A trapped particle with a non-parabolic dispersion

(a) A particle on the line has the energy K + 4x², with ħ = 1 and K = 8p⁴ + 2p³ + p, where p is its momentum. Enclose its lowest level, written 4E₀.
(b) As in (a), with K = 8p⁴ + 2p³ + 2p.
(c) As in (a), with K = 8p⁴ + 2p³ + 36p.

Bounds are rounded outwards (lower ones down, upper ones up). Gaps and percentages come from the rounded numbers as printed.

(a) In momentum space the trap acts as the kinetic energy and K as the potential. Renaming p as x and dividing by 4 gives H = −d²/dx² + V. Here V = 2x⁴ + x³/2 + x/4.

For real W(x), integrating ‖ψ′ + Wψ‖² by parts gives H = A†A + U, with A = d/dx + W and U = V + W′ − W². As A†A ≥ 0, E₀ ≥ inf U, and a number lies under U if the difference can be written with no negative term.

With W = ax, U = 2x⁴ + x³/2 − a²x² + x/4 + a, and inf U is largest near a = 1.08. For W = x,
  W′ = 1 and W² = x²
  U = 2x⁴ + x³/2 − x² + x/4 + 1
  U − 5/8 = 2x⁴ + x³/2 − x² + x/4 + 3/8 = 2(x² + x/8 − 1/3)² + (29/96)(x + 20/29)² + 19/2088 ≥ 0
so E₀ ≥ 5/8 = 0.625.

With W = bx + a, U = 2x⁴ + x³/2 − b²x² + (1/4 − 2ab)x + b − a², and inf U is largest near a = 0.180 and b = 1.25. For W = 6x/5 + 1/5,
  W′ = 6/5 and W² = 36x²/25 + 12x/25 + 1/25
  U = 2x⁴ + x³/2 − 36x²/25 − 23x/100 + 29/25
  U − 5/6 = 2x⁴ + x³/2 − 36x²/25 − 23x/100 + 49/150 = 2(x² + x/8 − 2/5)² + (27/800)(x − 4/9)² + 19x²/200 ≥ 0
so E₀ ≥ 5/6 > 0.833.

Upper bound. The mean energy of any trial state is at least E₀. Take ψ = φ = e^(−(x + 1/10)²), so that ψ′/φ = −2x − 1/5. Averaging over the normalized φ², x is Gaussian with mean −1/10 and variance 1/4, so ⟨x⟩ = −1/10, ⟨x²⟩ = 13/50, ⟨x³⟩ = −19/250 and ⟨x⁴⟩ = 1013/5000. Then
  kinetic = ⟨4x² + 4x/5 + 1/25⟩ = 26/25 − 2/25 + 1/25 = 1
  potential = ⟨2x⁴ + x³/2 + x/4⟩ = 1013/2500 − 19/500 − 1/40 = 1711/5000
and E₀ ≤ 1 + 1711/5000 = 6711/5000 < 1.343.

So 0.833 ≤ E₀ ≤ 1.343, a gap of 37% of the zero-point energy (1.38). Numerically (uncertified) E₀ ≈ 1.3013. On the same scale the lower bounds 0.625 and 0.833 miss it by 49% and 34%, and the upper by 3.0%.

(b) Here V = 2x⁴ + x³/2 + x/2.

With W = ax, U = 2x⁴ + x³/2 − a²x² + x/2 + a, and inf U is largest near a = 1.03. For W = x,
  W′ = 1 and W² = x²
  U = 2x⁴ + x³/2 − x² + x/2 + 1
  U − 7/15 = 2x⁴ + x³/2 − x² + x/2 + 8/15 = 2(x² + x/8 − 3/8)² + (15/32)(x + 11/15)² ≥ 0
so E₀ ≥ 7/15 > 0.466.

With W = bx + a, U = 2x⁴ + x³/2 − b²x² + (1/2 − 2ab)x + b − a², and inf U is largest near a = 0.277 and b = 1.27. For W = 5x/4 + 1/4,
  W′ = 5/4 and W² = 25x²/16 + 5x/8 + 1/16
  U = 2x⁴ + x³/2 − 25x²/16 − x/8 + 19/16
  U − 4/5 = 2x⁴ + x³/2 − 25x²/16 − x/8 + 31/80 = 2(x² + x/8 − 5/12)² + (7/96)(x + 4/7)² + 83/5040 ≥ 0
so E₀ ≥ 4/5 = 0.8.

Upper bound. Take ψ = φ = e^(−(x + 1/6)²), so that ψ′/φ = −2x − 1/3. Averaging over the normalized φ², x is Gaussian with mean −1/6 and variance 1/4, so ⟨x⟩ = −1/6, ⟨x²⟩ = 5/18, ⟨x³⟩ = −7/54 and ⟨x⁴⟩ = 149/648. Then
  kinetic = ⟨4x² + 4x/3 + 1/9⟩ = 10/9 − 2/9 + 1/9 = 1
  potential = ⟨2x⁴ + x³/2 + x/2⟩ = 149/324 − 7/108 − 1/12 = 101/324
and E₀ ≤ 1 + 101/324 = 425/324 < 1.312.

So 0.800 ≤ E₀ ≤ 1.312, a gap of 35% of the zero-point energy (1.46). Numerically (uncertified) E₀ ≈ 1.2698. On the same scale the lower bounds 0.466 and 0.800 miss it by 55% and 32%, and the upper by 2.9%.

(c) Here V = 2x⁴ + x³/2 + 9x.

With W = ax², U = (2 − a²)x⁴ + x³/2 + (2a + 9)x, and inf U is largest near a = −0.651. For W = −x²/2,
  W′ = −x and W² = x⁴/4
  U = 7x⁴/4 + x³/2 + 8x
  U + 7 = 7x⁴/4 + x³/2 + 8x + 7 = (7/4)(x² + x/7 − 6/5)² + (583/140)(x + 602/583)² + 581/14575 ≥ 0
so E₀ ≥ −7.

With W = bx² + a, U = (2 − b²)x⁴ + x³/2 − 2abx² + (2b + 9)x − a², and inf U is largest near a = 1.37 and b = −1.41. For W = 7/5 − 7x²/5,
  W′ = −14x/5 and W² = 49x⁴/25 − 98x²/25 + 49/25
  U = x⁴/25 + x³/2 + 98x²/25 + 31x/5 − 49/25
  U + 19/4 = x⁴/25 + x³/2 + 98x²/25 + 31x/5 + 279/100 = (x + 1)²[(1/25)(x + 21/4)² + 119/80] + (9/20)(x + 2/3)² ≥ 0
so E₀ ≥ −19/4 = −4.75.

Upper bound. Take ψ = φ = e^(−7(x + 1)²/4), so that ψ′/φ = −7x/2 − 7/2. Averaging over the normalized φ², x is Gaussian with mean −1 and variance 1/7, so ⟨x⟩ = −1, ⟨x²⟩ = 8/7, ⟨x³⟩ = −10/7 and ⟨x⁴⟩ = 94/49. Then
  kinetic = ⟨49x²/4 + 49x/2 + 49/4⟩ = 14 − 49/2 + 49/4 = 7/4
  potential = ⟨2x⁴ + x³/2 + 9x⟩ = 188/49 − 5/7 − 9 = −288/49
and E₀ ≤ 7/4 − 288/49 = −809/196 < −4.127.

So −4.750 ≤ E₀ ≤ −4.127, a gap of 18% of the zero-point energy (3.45). Numerically (uncertified) E₀ ≈ −4.1897. On the same scale the lower bounds −7.000 and −4.750 miss it by 81% and 16%, and the upper by 1.8%.